Casimir inequalities for a spin-1 Heisenberg strip with three sites, one triangle and one square per cell

Each cell n ∈ ℤ has spins aₙ, bₙ and cₙ of length 1 (ħ = 1), and

H = Σₙ [4 (aₙ·bₙ + aₙ·cₙ + aₙ·aₙ₊₁ + cₙ·aₙ₊₂) + 3 bₙ·cₙ].

Bound the ground-state energy per cell, e, in exact rationals by adding angular momenta.

Bounds and percentage ranges are rounded outwards (lower ends down, upper ends up), but a fraction's decimal after ≈ is rounded to the nearest. The gap and percentages come from the printed bounds.

Averaged over n, let x = ⟨aₙ·bₙ⟩, y = ⟨aₙ·cₙ⟩, z = ⟨aₙ·aₙ₊₁⟩, u = ⟨bₙ·cₙ⟩ and v = ⟨cₙ·aₙ₊₂⟩, so that e = 4x + 4y + 4z + 3u + 4v. A block here is two groups of spins, with one coupling inside each and one between them. The pairs in a group of total length A add up to [A(A + 1) − Σs(s + 1)]/2, and groups of lengths A ≥ B have a scalar product in [−B(A + 1), AB]. A block's lowest level is a linear inequality on the means, and a linear program combines these.

Single bonds give x ≥ −2, y ≥ −2, z ≥ −2, u ≥ −2 and v ≥ −2, so e ≥ −8 − 8 − 8 − 6 − 8 = −38.

Blocks of three spins:
- (a₁ + b₁ + c₁)² ≥ 0 puts its three pairs' sum at or above (0 − 3×2)/2, so x + y + u ≥ −3 (the last optimum had −6).
- With b₁ + c₁ of length 0, 1 or 2, 2 a₁·(b₁ + c₁) + b₁·c₁ is at least 0 − 2 = −2, −4 − 1 = −5 or −6 + 1 = −5, so 2x + 2y + u ≥ −5 (was −10).
- a₃·(c₁ + a₂) ≥ −1×(2 + 1), so z + v ≥ −3 (was −4).
Then e = 2(x + y + u) + (2x + 2y + u) + 4(z + v) ≥ −6 − 5 − 12 = −23. An optimal point is x = −1, y = −1, z = −1, u = −1, v = −2. Such blocks of four, five or six gain nothing in x, y, z, u and v alone.

Bring in the uncoupled p = ⟨cₙ·bₙ₊₂⟩ and q = ⟨cₙ·cₙ₊₂⟩, which must cancel in the end:
- With c₁ + b₃ + c₃ of length 0, 1, 2 or 3, 3 a₃·(c₁ + b₃ + c₃) + c₁·b₃ + c₁·c₃ + b₃·c₃ is at least 0 − 3 = −3, −6 − 2 = −8, −9 + 0 = −9 or −12 + 3 = −9, so 3x + 3y + u + 3v + p + q ≥ −9.
- a₃·(c₁ + a₂ + a₄) ≥ −1×(3 + 1), so 2z + v ≥ −4.
- With b₃ + c₃ of length 0, 1 or 2, −2 c₁·(b₃ + c₃) + b₃·c₃ is at least 0 − 2 = −2, −2 − 1 = −3 or −4 + 1 = −3, so u − 2p − 2q ≥ −3.
Then e = 2(x + y + u) + (2/3)(3x + 3y + u + 3v + p + q) + 2(2z + v) + (1/3)(u − 2p − 2q) ≥ −6 − 6 − 8 − 1 = −21. An optimal point is x = −1, y = −1, z = −3/2, u = −1, v = −1, p = 0, q = 1.

Bring in the uncoupled r = ⟨cₙ·aₙ₊₁⟩ and t = ⟨bₙ·aₙ₊₁⟩, which must cancel in the end:
- With b₁ + c₁ + a₂ of length 0, 1, 2 or 3, 2 a₁·(b₁ + c₁ + a₂) + b₁·c₁ + b₁·a₂ + c₁·a₂ is at least 0 − 3 = −3, −4 − 2 = −6, −6 + 0 = −6 or −8 + 3 = −5, so 2x + 2y + 2z + u + r + t ≥ −6.
- With b₃ + c₃ of length 0, 1 or 2, −c₁·(b₃ + c₃) + b₃·c₃ is at least 0 − 2 = −2, −1 − 1 = −2 or −2 + 1 = −1, so u − p − q ≥ −2.
- With b₁ + c₁ of length 0, 1 or 2, −a₂·(b₁ + c₁) + b₁·c₁ is at least 0 − 2 = −2, −1 − 1 = −2 or −2 + 1 = −1, so u − r − t ≥ −2.
Then e = (2/3)(2x + 2y + 2z + u + r + t) + (8/9)(3x + 3y + u + 3v + p + q) + (4/3)(2z + v) + (1/9)(u − 2p − 2q) + (2/3)(u − p − q) + (2/3)(u − r − t) ≥ −4 − 8 − 16/3 − 1/3 − 4/3 − 4/3 = −61/3 ≈ −20.3333. An optimal point is x = −2/3, y = −1, z = −4/3, u = −1, v = −4/3, p = 0, q = 1, r = 1/3, t = 2/3.

All two-group blocks of up to six among nine consecutive spins (ordered a₁, b₁, c₁, a₂, …), with 24 unknowns, give e ≥ −19 from 4 inequalities, a separate certificate that is not printed. The uncoupled p, q, r and t were picked with hindsight, by trying subsets of the means in this program's certificate.

From above, take products of blocks in which two groups at full length are coupled to their least total spin. The projection theorem gives the moments, and a bond between blocks has their product. Periods of 1, 2 and 3 cells were searched.
- Single spins, repeated every two cells: point a₁, b₂, c₂ up and b₁, c₁, a₂ down. Then x = −1, y = −1, z = −1, u = 1 and v = −1, so e ≤ −13.
- Pairs: nothing lower was found.
- Up to five spins, repeated every two cells: couple c₁ + a₂ + b₃ (spin 3) with b₂ + a₃ (spin 2) to total spin 1, pointing up, so that, for example, ⟨c₁·b₂⟩ = −4/3, ⟨cᶻ₁⟩ = 2/3 and ⟨bᶻ₂⟩ = −1/2; point c₂ down. Then x = −4/3, y = (−1/3 − 2/3)/2 = −1/2, z = (−1/3 − 4/3)/2 = −5/6, u = (4/9 + 1/2)/2 = 17/36 and v = (−4/3 − 2/3)/2 = −1, so e ≤ −53/4 = −13.25.

Numerically, weighted clusters of 8 spins certify e ≥ −17.978 (0.2 s for the best cluster tried), and a matrix-product state of bond dimension 32 certifies e ≤ −16.729 (1 s). The gap between the rational bounds −19 (from all two-group blocks) and −53/4 is 5.75, about 34% of |e| ≈ 16.729. By the numerical bounds, the rational lower bound's own error is 17 to 40% of that gap.

The matrix-product state has x = −0.6595, y = −0.7611, z = −1.0061, u = −0.7864, v = −1.1659, p = 0.3943, q = 0.5141, r = 0.7308 and t = 0.1510 (uncertified). Its excess over −61/3, which includes its own error, is the sum of each inequality's slack times its multiplier:

inequality | slack | multiplier | product
2x + 2y + 2z + u + r + t ≥ −6 | 1.2420 | 2/3 | 0.8280
3x + 3y + u + 3v + p + q ≥ −9 | 1.3625 | 8/9 | 1.2111
2z + v ≥ −4 | 0.8219 | 4/3 | 1.0959
u − 2p − 2q ≥ −3 | 0.3968 | 1/9 | 0.0441
u − p − q ≥ −2 | 0.3052 | 2/3 | 0.2035
u − r − t ≥ −2 | 0.3318 | 2/3 | 0.2212

These products, from the rounded means, add up to 3.6038.

With coupling J on the x, y, z and v bonds, e = Jx + Jy + Jz + 3u + Jv. Keep to coupled pairs. Other blocks then matter too:
- With b₁ + c₁ of length 0, 1 or 2, a₁·(b₁ + c₁) + 2 b₁·c₁ is at least 0 − 4 = −4, −2 − 2 = −4 or −3 + 2 = −1, so x + y + 2u ≥ −4.
- c₁·(b₁ + a₃) ≥ −1×(2 + 1), so u + v ≥ −3.
- a₃·(c₁ + b₃) ≥ −1×(2 + 1), so x + v ≥ −3.
- c₁·(a₁ + a₃) ≥ −1×(2 + 1), so y + v ≥ −3.
- a₃·(c₁ + b₃ + c₃) ≥ −1×(3 + 1), so x + y + v ≥ −4.

J | optimal x, y, z, u, v | e ≥
0 to 6/5 | 1, −1, −3/2, −2, −1 | −6 − (5/2)J
6/5 to 12 | −1, −1, −1, −1, −2 | −3 − 5J